Three bosons on a ring with a lattice of two wells

Three bosons (ħ = m = 1) move in the continuum on a ring of circumference 4, with −2 ≤ x ≤ 2, in the potential v(x) = −cos(πx). They have the Rydberg-dressed repulsion w(r) = 0.5/[1 + r⁶] along the chord r = (4/π)|sin(πΔx/4)|. E is the lowest level without flux. What does a flux Φ of half a quantum do?

Bounds, including those on w and one-particle levels, are rounded outwards (lower ones down, upper ones up). Gaps come from the printed numbers.

The lowest one-particle levels are:
Φ | orbital | free wavenumber | energy to first order in v | certified at least
0 | 1 | 0 | 0 + 0 | −0.100
0 | 2, 3 | ±(1/2)π | 1.234 + 0 ± 0.500 | 0.709, 1.707
½ | 1, 2 | ±(1/4)π | 0.308 + 0 ± 0 | 0.178, 0.178
Dropping w gives E ≥ −3 × 0.100 = −0.300, and w ≥ w(4/π) ≥ 0.095 for each of three pairs raises that to −0.015.

A preliminary trial state gives E ≤ 0.61. Bazley's inequality w ≥ P[P(w + c)⁻¹P]⁻¹P − c holds for any projection P and shift c > 0. If P keeps the orbital products with energy under the cutoff 0.61 + 3c, all others stay at or above 0.61, and a finite matrix gives the bound. Projected singly, the pairs in the orbitals (1,1,1), even or odd under exchange, would trade means for harmonic means:
pair | number | ⟨w⟩ | 1/⟨1/(w + 0.2)⟩ − 0.2
(1,1) even | 3 | 0.313 | 0.257
First order is about −0.300 + 3 × 0.313 ≈ 0.639. The cutoff 1.21 keeps two states and gives 0.471. The best trial state's main configurations in the first eight orbitals have these uncertified weights.
orbitals | energy | in that matrix's lowest state | in the best trial state
(1,1,1) | −3 × 0.100 = −0.300 | 1.0000 | 0.9834
(1,2,2) | −0.100 + 2 × 0.709 = 1.318 | left out | 0.0149
(1,3,3) | −0.100 + 2 × 1.707 = 3.314 | left out | 0.0017
all others | – | under 0.0005 | under 0.0005

Rayleigh–Ritz gives upper bounds, and gaps are relative to w's effect, 0.905.
c | cutoff | states | lower | upper | gap | time
0.2 | 1.21 | 2 | 0.47 | 0.65 | 20% | 20 ms
1 | 3.61 | 8 | 0.6038 | 0.6057 | 0.21% | 20 ms
3 | 9.61 | 22 | 0.60492 | 0.60554 | 0.069% | 20 ms
7 | 21.61 | 73 | 0.60529 | 0.60545 | 0.018% | 30 ms
15 | 45.61 | 201 | 0.6053958 | 0.6053981 | 0.00025% | 40 ms
So 0.6053958 ≤ E ≤ 0.6053981. The trial state has ⟨Σw⟩ ≈ 0.874 and largest natural occupations 2.967, 0.030, 0.003, under 0.001.

The same method encloses the other state.
state | bound without w | main orbitals and weight | lower | upper | minus E
lowest level at Φ = ½ | 0.534 | degenerate | 1.3899172 | 1.3899194 | [0.7845191, 0.7845236]
The flux raises the ground state by between 0.7845191 and 0.7845236.

Other repulsions give:
w | ground state at Φ = 0 | at Φ = ½ | shift
0.05/[1 + r⁶] | [−0.20515, −0.20514] | [0.62203, 0.62205] | [0.82717, 0.82720]
0.125/[1 + r⁶] | [−0.06628, −0.06627] | [0.75194, 0.75195] | [0.81821, 0.81823]
0.25/[1 + r⁶] | [0.16155, 0.16156] | [0.96663, 0.96664] | [0.80507, 0.80509]
0.75/[1 + r⁶] | [1.03629, 1.03630] | [1.80613, 1.80614] | [0.76983, 0.76985]